Ground-state bootstrap of a soft mode with two components

On the whole of ℝ², with ħ = 1, H = ½(p_x² + p_y²) + V and
  V = −0.5(x² + y²) − 0.1(x² + y²)² − 0.25x²y² + 0.25(x² + y²)³.
Bound the ground energy E₀ on both sides.

Bounds, including derived ones, are rounded outwards (lower ones down, upper ones up). Widths, growth factors and percentages come from the printed numbers, and keep two significant digits.

Expanded, V = 0.25x⁶ + 0.75x⁴y² + 0.75x²y⁴ + 0.25y⁶ − 0.1x⁴ − 0.45x²y² − 0.1y⁴ − 0.5x² − 0.5y². The ground state is invariant under y → −y, x → −x and (x, y) → (y, x). The partial derivatives of V are
  V_x = 1.5x⁵ + 3x³y² + 1.5xy⁴ − 0.4x³ − 0.9xy² − x
  V_y = 1.5x⁴y + 3x²y³ + 1.5y⁵ − 0.9x²y − 0.4y³ − y
Stationarity, ⟨[H, O]⟩ = 0, gives
  O = xp_x: ⟨p_x²⟩ = 1.5⟨x⁶⟩ + 3⟨x⁴y²⟩ + 1.5⟨x²y⁴⟩ − 0.4⟨x⁴⟩ − 0.9⟨x²y²⟩ − ⟨x²⟩
So E₀ = ⟨ε⟩, with ε = x⁶ + 3x⁴y² + 3x²y⁴ + y⁶ − 0.3x⁴ − 1.35x²y² − 0.3y⁴ − x² − y².

Every state has ⟨O†O⟩ ≥ 0, and the ground state also has ⟨O†[H, O]⟩ ≥ 0, as O cannot lower its energy. For O = ∂_x + W, with a polynomial W, these are ⟨P⟩ ≥ 0 and ⟨N⟩ ≥ 0, where
  P = xV_x + W² − W_x, N = ½V_xx − 2WV_x + 0.5|∇W|², and likewise in the other variables.

From below:
  O = ∂_x + 0.56x + 0.51x³ + 0.41xy²: P₁ = 1.7601x⁶ + 3.4182x⁴y² + 1.6681x²y⁴ + 0.1712x⁴ − 0.4408x²y² − 2.2164x² − 0.41y² − 0.56
  O = ∂_y + 0.56y + 0.41x²y + 0.51y³: P₂ = 1.6681x⁴y² + 3.4182x²y⁴ + 1.7601y⁶ − 0.4408x²y² + 0.1712y⁴ − 0.41x² − 2.2164y² − 0.56
  ε − 0.5P₁ − 0.5P₂ = 0.11995x⁶ + 0.45685x⁴y² + 0.45685x²y⁴ + 0.11995y⁶ − 0.3856x⁴ − 0.9092x²y² − 0.3856y⁴ + 0.3132x² + 0.3132y² + 0.56
This equals 0.56 + Σ vᵀGv, where the positive pivots of G's Gaussian elimination show that it is a sum of squares:
  v = (xy², x³, x), G = [0.17685, 0.138425, −0.2246; 0.138425, 0.11995, −0.1928; −0.2246, −0.1928, 0.3132], pivots ≈ 0.18, 0.012, 0.0030
  v = (y³, x²y, y), G = [0.11995, 0.14, −0.1928; 0.14, 0.18, −0.23; −0.1928, −0.23, 0.3132], pivots ≈ 0.12, 0.017, 0.0018
Hence E₀ ≥ 0.56.

From above:
  O = ∂_x + 3x: N₃ = −9x⁶ − 18x⁴y² − 9x²y⁴ + 6.15x⁴ + 9.9x²y² + 0.75y⁴ + 5.4x² − 0.45y² + 4
  O = ∂_y + 3y: N₄ = −9x⁴y² − 18x²y⁴ − 9y⁶ + 0.75x⁴ + 9.9x²y² + 6.15y⁴ − 0.45x² + 5.4y² + 4
  −ε − 0.14N₃ − 0.14N₄ = 0.26x⁶ + 0.78x⁴y² + 0.78x²y⁴ + 0.26y⁶ − 0.666x⁴ − 1.422x²y² − 0.666y⁴ + 0.307x² + 0.307y² − 1.12
This equals −1.36 + Σ vᵀGv:
  v = (y², x², 1), G = [0.104, 0.087, −0.144; 0.087, 0.104, −0.144; −0.144, −0.144, 0.24], pivots ≈ 0.10, 0.031, 0.023
  v = (xy², x³, x), G = [0.284, 0.248, −0.399; 0.248, 0.26, −0.385; −0.399, −0.385, 0.595], pivots ≈ 0.28, 0.043, 0.0036
  v = (y³, x²y, y), G = [0.26, 0.248, −0.385; 0.248, 0.284, −0.399; −0.385, −0.399, 0.595], pivots ≈ 0.26, 0.047, 0.0036
Hence E₀ ≤ 1.36.

Give weight 1 to x and y and weight 3 to each momentum. Both conditions, for all O up to a total weight, and stationarity, for products of two such O, form a semidefinite program in the moments. Its least and greatest ⟨H⟩ bound E₀, and its duals are checked exactly. The width between the bounds is relative to the zero-point energy, E₀ − min V ≈ 1.05.

constraints | free moments | lower | upper | width | seconds
⟨V⟩ with position moments only | 5 | −0.4149 | none | — | 0.02
weight 3, without ⟨O†[H, O]⟩ ≥ 0 | 5 | 0.564 | none | — | 0.02
weight 3 (12 operators) | 7 | 0.564 | 1.156 | 0.56 | 0.04
weight 4 (21 operators) | 12 | 0.591 | 0.655 | 0.061 | 0.06
weight 5 (33 operators) | 18 | 0.6277 | 0.6343 | 0.0063 | 0.09
weight 6 (51 operators) | 24 | 0.63062 | 0.63088 | 2.5×10⁻⁴ | 0.1
weight 7 (75 operators) | 33 | 0.63074413 | 0.63074441 | 2.7×10⁻⁷ | 0.3

Trial states give E₀ ≤ 0.655 (Hartree product) and E₀ ≤ 0.63074428 (44 oscillator states a variable). The bootstrap's upper bound passes the first at weight 5.

With constraints left out at weight 6, each bound's distance from the opposite end of the best interval, [0.63074413, 0.63074428], grows by the factor in brackets:

restriction | lower | upper
momenta appear in no product | 0.6212 (×77) | 1.134 (×3700)
no O above weight 3 mixes variables | 0.620 (×86) | 0.764 (×980)
⟨O†O⟩ only without momenta | 0.320 (×2500) | 0.732 (×750)
⟨O†[H, O]⟩ ≥ 0 only to weight 5, stationarity kept | 0.6277 (×24) | 0.63095 (×1.5)
⟨O†O⟩ only to weight 5 | 0.63060 (×1.2) | 0.6320 (×9.2)

The same constraints bound other means. The further columns are uncertified.

mean of | certified at weight 6 | a loose optimum at weight 3, without ⟨O†[H, O]⟩ ≥ 0 | Hartree product state
x² | [0.39347, 0.39388] | 0.38 | 0.38
x²y² | [0.13263, 0.13288] | 0.15 | 0.14
x⁴ | [0.38980, 0.39028] | 0.43 | 0.36
p_x² | [0.70414, 0.70451] | 0.65 | 0.71

The variance of x is at least 0.393, so the dipole sum rule makes its polarizability at least 4 × 0.393² ≥ 0.617. A Gaussian with variances 0.33 and 0.33 gives E₀ ≤ 0.745, above the best upper bound by 11% of the zero-point energy. The harmonic approximation min V + ½Σω, with min V ≈ −0.415 and ω ≈ 0.73, 2.32, gives 1.11, which is provably too high.